Temple and Schur bounds for Cu₄ as a cubane

All 4 sites are Cu²⁺ (s = 1/2). H = Σ J Sᵢ·Sⱼ over 6 bonds (model values, cm⁻¹):
J = 45 on 2–3, 3–4
J = 44 on 1–2
J = 40 on 1–3, 1–4, 2–4
Bound E(S), the lowest energy of total spin S, and find the ground state's spin.

Bounds are rounded outwards (lower ones down, upper ones up), and the squared elements w and the terms of Schur's sum are rounded up. Errors and differences come from the printed numbers.

With S(…) summing spins, H is H₀ = 40 S₂·S₄ + 45 S(2,4)·S₃ + 40 S₁·S(2,3,4) plus V = 4 S₁·S₂. If S(2,4) and S(2,3,4) have spins a and b, H₀ has Kambe's levels ε = −2.5 a(a+1) + 2.5 b(b+1) + 20 S(S+1) − 61.875. Also 4 S₁·S₂ ≥ −4×(1/2)×(1/2 + 1) = −3.

By Weyl, a sector's nth level is at least its nth ε − 3; ρ is this bound for n = 2. Its first Kambe state has ⟨H⟩ = η ≥ E, where each bond of V adds J × projection factors × the dot product of the groups it joins. V's squared elements w to other states follow from 6j symbols, and only nonzero ones are listed. Temple gives E ≥ η − Σw/(ρ − η) if η < ρ. The Schur complement gives E ≥ L if L < ρ and Σ w/(ε − 3 − L) ≤ η − L.

S = 1, 3 multiplets: (a, b) = (1, 1/2) at ε = −25, (0, 1/2) at −20, (1, 3/2) at −17.5.
  η = −25 + 4×(2/3)×(1/4) = −73/3, between −24.3334 and −24.3333, and ρ = −23.
  To (0, 1/2) at −20: w = 4²×1/48 < 0.3334
  To (1, 3/2) at −17.5: w = 4²×1/18 < 0.8889
  Temple: E ≥ −24.3334 − 1.2223/1.3333 ≥ −25.251.
  Schur: L = −24.736 works, as 0.3334/1.736 + 0.8889/4.236 ≤ 0.1921 + 0.2099 = 0.402 ≤ 0.4026.

S = 0, 2 multiplets: (a, b) = (1, 1/2) at ε = −65, (0, 1/2) at −60.
  η = −65 + 4×(2/3)×(−3/4) = −67, and ρ = −63.
  To (0, 1/2) at −60: w = 4²×3/16 = 3
  Temple: E ≥ −67 − 3/4 ≥ −67.750.
  Schur: L = −67.646 works, as 3/4.646 ≤ 0.6458 ≤ 0.646.

Diagonalization certifies −24.6704 ≤ E(1) ≤ −24.6703. Errors from that upper end, relative to η − E ≈ −24.3333 + 24.6703 = 0.337, with Schur and Ritz keeping the lowest Kambe states exactly:
  Weyl: ≥ −28 (988%)
  Temple: ≥ −25.251 (172%)
  1 state: ≥ −24.736 (19%), ≤ −24.3333 (100%)
  2 states: ≥ −24.756 (25%), ≤ −24.408 (78%)
Schur's bound holds at every size, but need not rise with it.
Second-order perturbation theory, −24.3333 − 0.3334/5 − 0.8889/7.5 ≈ −24.519, is too high by 45% of η − E.

For other spins Weyl gives E(2) ≥ 59.5 from (1, 3/2). So S = 0 is lowest, by between −24.6704 + 67 = 42.3296 and −24.6703 + 67.646 = 42.9757 cm⁻¹.